Lowest level of a polyomino of 18 squares with repulsive, free and hard walls

· · A B C ·
· · D E F G
H I J K L ·
M N O P Q ·
· · · R · ·

In the union of these 18 unit squares, a particle has the energy ∫|∇ψ|² + ∮αψ², so that ∂ψ/∂n + αψ = 0 on the boundary. Here α = ∞ (hard, ψ = 0) along the top of ABC; α = 0 (free, or Neumann) along the bottom of G; and α = 0.5 on every other wall. Bound the lowest eigenvalue λ, in the continuum. Which shared edges matter most to the lower bound?

Bounds are rounded outwards (lower ones down, upper ones up). Gaps and losses come from the printed bounds.

Along a straight run of squares, the energy per unit probability is at least the lowest level of an interval with the same length and end coefficients.

direction | runs | length | α at the ends | level ≥
along x | ABC | 3 | 0.5, 0.5 | 0.2644
along x | DEFG | 4 | 0.5, 0.5 | 0.1850
along x | HIJKL, MNOPQ | 5 | 0.5, 0.5 | 0.1386
along x | R | 1 | 0.5, 0.5 | 0.9219
along y | ADJO, CFLQ | 4 | 0.5, ∞ | 0.3274
along y | BEKPR | 5 | 0.5, ∞ | 0.2266
along y | G | 1 | 0, 0.5 | 0.4267
along y | HM, IN | 2 | 0.5, 0.5 | 0.4267

No square's two runs are cheaper than K's, so slicing gives λ ≥ 0.3652.

From above, try a piecewise bilinear ψ with these corner values:

 ·  ·  0  0  0  0  ·
 ·  ·  7  9  9  8  6
 8 11 14 16 15 12  7
10 14 17 18 16 12  ·
 8 11 13 13 12  9  ·
 ·  ·  ·  7  7  ·  ·

Summed over A to R, ∫|∇ψ|² = (394 + 486 + 436 + 318 + 256 + 178 + 120 + 112 + 108 + 52 + 28 + 76 + 112 + 112 + 124 + 136 + 148 + 184)/6 = 1690/3 and ∫ψ² = (772 + 972 + 868 + 4920 + 5530 + 4444 + 2508 + 4216 + 7110 + 9532 + 9520 + 6844 + 4216 + 6862 + 8434 + 7900 + 5476 + 3514)/36 = 46819/18. The integral of ψ² is 1669 where α = 0.5. So λ ≤ 25161/46819 ≤ 0.5375.

Hersch's method gives each shared edge its own number p, and adds p∫ψ² over that edge to the energy on one side and −p∫ψ² on the other, which changes nothing in total. Each square then separates into intervals with these Robin coefficients at their ends (α at walls), and λ is at least the lowest square's level. The table gives each interval's two coefficients and its ground state, with rounded constants and coordinates measured within the square, and adds up the exact levels, each rounded down.

square | x ends: ground state | y ends: ground state | level ≥
A | (0.5, −0.113): cos(0.540x − 0.75) | (−0.923, ∞): sin(0.477(1−y)) | 0.2920 + 0.2274 = 0.5194
B | (0.113, 0.109): cos(0.467x − 0.24) | (−0.898, ∞): sin(0.548(1−y)) | 0.2179 + 0.2998 = 0.5177
C | (−0.109, 0.5): cos(0.545x + 0.20) | (−0.925, ∞): sin(0.471(1−y)) | 0.2970 + 0.2216 = 0.5186
D | (0.5, −0.062): cos(0.595x − 0.70) | (−0.379, 0.923): sin(0.405(1−y) + 0.41) | 0.3540 + 0.1640 = 0.5180
E | (0.062, 0.146): cos(0.450x − 0.14) | (−0.272, 0.898): sin(0.561(1−y) + 0.56) | 0.2027 + 0.3146 = 0.5173
F | (−0.146, 0.268): cos(0.282x + 0.48) | (−0.196, 0.925): cos(0.662y + 0.29) | 0.0796 + 0.4380 = 0.5176
G | (−0.268, 0.5): sin(0.302(1−x) + 0.54) | (0, 0.5): cos(0.653y) | 0.0909 + 0.4267 = 0.5176
H | (0.5, −0.27): sin(0.297x + 0.54) | (0.002, 0.5): cos(0.655y − 0.0031) | 0.0881 + 0.4290 = 0.5171
I | (0.27, −0.156): cos(0.263x − 0.80) | (0.019, 0.5): cos(0.670y − 0.028) | 0.0692 + 0.4484 = 0.5176
J | (0.156, −0.021): cos(0.355x − 0.41) | (0.051, 0.379): cos(0.626y − 0.081) | 0.1260 + 0.3916 = 0.5176
K | (0.021, 0.166): cos(0.423x − 0.050) | (0.084, 0.272): cos(0.581y − 0.14) | 0.1791 + 0.3378 = 0.5169
L | (−0.166, 0.5): cos(0.475x + 0.34) | (0.105, 0.196): cos(0.540y − 0.19) | 0.2255 + 0.2917 = 0.5172
M | (0.5, −0.266): sin(0.306x + 0.55) | (0.5, −0.002): cos(0.652y − 0.65) | 0.0936 + 0.4244 = 0.5180
N | (0.266, −0.117): cos(0.335x − 0.67) | (0.5, −0.019): cos(0.636y − 0.67) | 0.1122 + 0.4047 = 0.5169
O | (0.117, 0.037): cos(0.388x − 0.29) | (0.5, −0.051): cos(0.606y − 0.69) | 0.1505 + 0.3671 = 0.5176
P | (−0.037, 0.174): cos(0.353x + 0.10) | (0.595, −0.084): cos(0.626y − 0.76) | 0.1248 + 0.3923 = 0.5171
Q | (−0.174, 0.5): cos(0.464x + 0.36) | (0.5, −0.105): cos(0.549y − 0.74) | 0.2152 + 0.3019 = 0.5171
R | (0.5, 0.5): cos(0.960x − 0.48) | (0.5, −0.595): cosh(0.636y + 1.1) | 0.9219 − 0.4050 = 0.5169

Hence λ ≥ 0.5169, set by K, N and R. Subdividing tightens this. Each row below uses the optimal p on its grid for the lower bound, and Rayleigh–Ritz with piecewise biquadratic functions for the upper one. Graded parts grow as 1:3:5:… from both ends.

parts per side | numbers p | functions | lower | upper | gap/upper | time
1 | 25 | 88 | 0.5174 | 0.5192 | 0.35% | 10 ms
2 equal | 122 | 320 | 0.51817 | 0.51893 | 0.15% | 30 ms
4 graded | 532 | 1216 | 0.51861 | 0.51883 | 0.042% | 60 ms
8 graded | 2216 | 4736 | 0.518750 | 0.518807 | 0.011% | 0.3 s
16 graded | 9040 | 18688 | 0.518789 | 0.518804 | 0.0029% | 1.1 s

The undivided squares give 0.5174 with optimal p. Here one edge at a time is held at p = 0, a plain Neumann cut, and the others are re-optimized.

edge | size of its best p | λ ≥ | loss
P–R | 0.59 | 0.4664 | 0.0510
C–F | 0.93 | 0.4824 | 0.0350
A–D | 0.92 | 0.4847 | 0.0327
B–E | 0.90 | 0.4856 | 0.0318
D–J | 0.38 | 0.4962 | 0.0212
F–G | 0.27 | 0.5047 | 0.0127
E–K | 0.27 | 0.5077 | 0.0097
H–I | 0.27 | 0.5087 | 0.0087
M–N | 0.27 | 0.5089 | 0.0085
F–L | 0.20 | 0.5121 | 0.0053
I–J | 0.16 | 0.5126 | 0.0048
P–Q | 0.17 | 0.5128 | 0.0046
K–L | 0.17 | 0.5134 | 0.0040
N–O | 0.12 | 0.5148 | 0.0026

No other edge costs more than the last row. The largest p, 0.93 at C–F, isn't the most needed: its two squares hold 5.6% of the best trial state, and those of P–R hold 12%.